Particular solutions in a convex quadrilateral

The vertices are A(0, 0), B(3, 0), C(7, 1) and D(1, 2), anticlockwise. Enclose the lowest eigenvalues of the continuum −∇² with hard walls.

Bounds are rounded outwards (lower ones down, upper ones up), and the relative error ε is rounded up.

In polar coordinates about a corner, with θ = 0 on the next side and continuous across the polygon, write [ν] = J_ν(1.96r) sin νθ. If ν is a multiple of 180°/angle, this vanishes on both adjacent sides. The sum u of the terms below solves −∇²u = 1.96²u exactly, and is fitted to be small on the walls. Every fit starts from an accurate finite-element estimate of the level.

corner | angle | terms | r, θ at (2, 1) | value there
A | 63.43° | −0.13[2.838] − 0.29[5.675] | 2.236, 26.6° | −0.068
B | 165.96° | 0.7[1.085] − 0.32[2.169] + 0.45[3.254] − 0.07[4.338] − 0.5[5.423] + 0.03[6.507] + 0.66[7.592] | 1.414, 121.0° | 0.436
C | 23.50° | −0.1[7.660] | 5.000, 9.5° | −0.030
D | 107.10° | 1.19[1.681] − 0.8[3.361] + 0.64[5.042] − 0.04[6.723] | 1.414, 71.6° | 0.660

side | u at its midpoint, corner by corner | proved bound on its size along the side
AB | −0.008 + 0.023 = 0.015 | 0.021
BC | 0.008 − 0.026 = −0.018 | 0.025
CD | −0.038 + 0.059 = 0.021 | 0.030
DA | −0.0093 + 0.0155 = 0.0062 | 0.018

On the disc of radius 0.8 about (2, 1), the angular mean of u is 0.998 J₀(1.96r), whose square integrates to 0.998²π×0.8²(J₀² + J₁²), with J₀ = 0.474 and J₁ = 0.567 at the rim. So ‖u‖ ≥ 1.04. Then ε = (wall maximum)√area/‖u‖ ≤ 0.030√8/1.04 ≤ 0.082, and Moler–Payne puts a level between 1.96²/(1 ± ε), in [3.55, 4.19]. It is λ₁, since finite elements prove λ₂ ≥ 6.12. Longer sums, with the wavenumber refitted, give:

terms | relative error ε | lower | upper | time
16 | 0.085 | 3.58 | 4.26 | 0.1 s
24 | 0.0052 | 3.887 | 3.929 | 0.1 s
32 | 0.00068 | 3.9054 | 3.9108 | 0.2 s
40 | 0.00033 | 3.9068 | 3.9095 | 0.2 s
48 | 3.3×10⁻⁵ | 3.90799 | 3.90826 | 0.3 s

With one corner left out and all 32 terms placed at the others, ε is 0.023 without B (ν = 1.085), 0.0066 without A (ν = 2.838), 0.0044 without D (ν = 1.681) and 0.0014 without C (ν = 7.660).

Higher levels are enclosed in the same way, and numbered by finite-element bounds on their neighbours.

level | the one before ≤ | the next ≥ | ε, 48 terms | enclosure
2 | 3.91 | 8.92 | 9.0×10⁻⁵ | 6.1569 to 6.1581
3 | 6.16 | 11.9 | 0.00028 | 9.0060 to 9.0111
4 | 9.01 | 12.8 | 0.0012 | 12.048 to 12.078